Counting the levels of a potential that changes its power

In the continuum in three dimensions, H = −∇² + V(r) (ħ = 1, mass ½), with V(r) = 30r⁴/(1 + r²). For E = 80, 60 and 35, limit the number N(ℓ) of levels below E with angular momentum ℓ, and the total Σ(2ℓ + 1)N(ℓ).

Limits and their constants are rounded outwards to the digits shown (lower ones down, upper ones up), before being turned into whole counts. The tables' limits and the percentages come from the printed numbers.

In t = ln r, N(ℓ) counts the levels of −d²/dt² − q below −λ², where λ = ℓ + ½ and q = r²(E − V). At E = 80, q = 80r² − 30r⁶/(1 + r²), which peaks at r ≈ 1.3 and vanishes at 1.86. As q ≤ 81.55 ≤ 9.5², only ℓ ≤ 8 can count (Hardy). Each nodal interval needs its own share of ∫q₊^p dt, where q₊ = max(q, 0) (Bargmann for p = 1, otherwise Glaser–Martin–Grosse–Thirring):
∫q₊ dt ≈ 78.088, times 1/2, gives N ≤ 39.05/λ
∫q₊² dt ≈ 4232.1, times 3/16, gives N ≤ 793.6/λ³
∫q₊⁴ dt ≈ 1.9288×10⁷, times 945/8192, gives N ≤ 2225000/λ⁷
∫√q₊ dt ≈ 13.683, times 2/π, gives N ≤ 8.72, as V is monotonic (Calogero–Cohn)
Solvable wells in t, with y ∝ r^b, give both limits. Morse's c + A(2y − y²) has ⌈(√A − √(λ² − c))/|b| − ½⌉ levels. A negative count means none. Interval arithmetic proves:
(a) Aimed at ℓ = 6, y = (r/1.3)² allows q ≥ −7.51 + 87(2y − y²), so N ≥ ⌈4.163 − √(λ² + 7.51)/2⌉.
(b) Aimed at ℓ = 0, y = (r/1.2)² allows q ≥ −0.53 + 63(2y − y²), so N ≥ ⌈3.468 − √(λ² + 0.53)/2⌉.
(c) Aimed at ℓ = 0, y = (r/1.4)² allows q ≤ 87(2y − y²), so N ≤ ⌈4.164 − λ/2⌉.
The table has the three integral limits that depend on λ, which are to be rounded down, and the lettered ones, which are to be rounded up. Then come the range that all the limits prove, Calogero and Cohn's included, and the true N from a validated node count.
ℓ | p=1 | p=2 | p=4 | (a) | (b) | (c) | proved | N
0 | 78.1 | 6350 | 285000000 | 2.77 | 3.02 | 3.92 | 4 | 4
1 | 26.1 | 236 | 131000 | 2.60 | 2.63 | 3.42 | 3–4 | 4
2 | 15.7 | 50.8 | 3650 | 2.30 | 2.16 | 2.92 | 3 | 3
3 | 11.2 | 18.6 | 346 | 1.94 | 1.68 | 2.42 | 2–3 | 3
4 | 8.68 | 8.71 | 59.6 | 1.52 | 1.18 | 1.92 | 2 | 2
5 | 7.10 | 4.77 | 14.7 | 1.09 | 0.69 | 1.42 | 2 | 2
6 | 6.01 | 2.89 | 4.54 | 0.63 | 0.19 | 0.92 | 1 | 1
7 | 5.21 | 1.89 | 1.67 | 0.17 | −0.30 | 0.42 | 1 | 1
8 | 4.60 | 1.30 | 0.70 | −0.31 | −0.80 | −0.08 | 0 | 0
The total, 120, is bracketed by 4 + 9 + 15 + 14 + 18 + 22 + 13 + 15 = 110 and 4 + 12 + 15 + 21 + 18 + 22 + 13 + 15 = 120. For ℓ ≤ 8, Bargmann alone allows 678, and all the integrals 285. Numerically, as λ rises from ½, N drops at λ ≈ 1.73, 3.79, 5.89 and 7.98. These have Σλ ≈ 19.39 and Σλ³ ≈ 772.1, which are 50% and 97% of their Lieb–Thirring limits, 39.05 and 793.6.

At E = 60, q = 60r² − 30r⁶/(1 + r²), which peaks at r ≈ 1.2 and vanishes at 1.65. As q ≤ 49.71 ≤ 7.5², only ℓ ≤ 6 can count. The integrals are about 47.207, 1557.1, 2634600 and 10.617, so N ≤ 23.61/λ, 292.0/λ³, 304000/λ⁷ and 6.76.
(a) Aimed at ℓ = 4, y = (r/1.2)² allows q ≥ −13.55 + 63(2y − y²), so N ≥ ⌈3.468 − √(λ² + 13.55)/2⌉.
(b) Aimed at ℓ = 0, y = (r/1.1)² allows q ≥ −1.75 + 44(2y − y²), so N ≥ ⌈2.816 − √(λ² + 1.75)/2⌉.
(c) Aimed at ℓ = 0, y = (r/1.2)² allows q ≤ 51(2y − y²), so N ≤ ⌈3.071 − λ/2⌉.
ℓ | p=1 | p=2 | p=4 | (a) | (b) | (c) | proved | N
0 | 47.3 | 2340 | 39000000 | 1.61 | 2.10 | 2.83 | 3 | 3
1 | 15.8 | 86.6 | 17800 | 1.48 | 1.81 | 2.33 | 2–3 | 3
2 | 9.45 | 18.7 | 499 | 1.24 | 1.40 | 1.83 | 2 | 2
3 | 6.75 | 6.82 | 47.3 | 0.92 | 0.94 | 1.33 | 1–2 | 2
4 | 5.25 | 3.21 | 8.14 | 0.56 | 0.47 | 0.83 | 1 | 1
5 | 4.30 | 1.76 | 1.997 | 0.15 | −0.02 | 0.33 | 1 | 1
6 | 3.64 | 1.07 | 0.63 | −0.27 | −0.51 | −0.17 | 0 | 0
The total, 56, is bracketed by 3 + 6 + 10 + 7 + 9 + 11 = 46 and 3 + 9 + 10 + 14 + 9 + 11 = 56.

At E = 35, q = 35r² − 30r⁶/(1 + r²), which peaks at r ≈ 0.98 and vanishes at 1.35. As q ≤ 20.06 ≤ 4.5², only ℓ ≤ 3 can count. The integrals are about 18.7565, 248.89, 68451 and 6.6675, so N ≤ 9.379/λ, 46.67/λ³, 7897/λ⁷ and 4.25.
(a) Aimed at ℓ = 2, y = (r/0.94)² allows q ≥ −4.58 + 24(2y − y²), so N ≥ ⌈1.949 − √(λ² + 4.58)/2⌉.
(b) Aimed at ℓ = 0, y = (r/0.98)^(5/2) allows q ≥ 20(2y − y²), so N ≥ ⌈1.288 − 2λ/5⌉.
(c) Aimed at ℓ = 0, y = (r/0.98)² allows q ≤ 0.07 + 20(2y − y²), so N ≤ ⌈1.737 − √(λ² − 0.07)/2⌉.
ℓ | p=1 | p=2 | p=4 | (a) | (b) | (c) | proved | N
0 | 18.8 | 374 | 1020000 | 0.85 | 1.08 | 1.53 | 2 | 2
1 | 6.26 | 13.9 | 463 | 0.64 | 0.68 | 0.999 | 1 | 1
2 | 3.76 | 2.99 | 12.94 | 0.30 | 0.28 | 0.50 | 1 | 1
3 | 2.68 | 1.09 | 1.23 | −0.11 | −0.12 | −0.007 | 0 | 0
The total is exactly 2 + 3 + 5 = 10.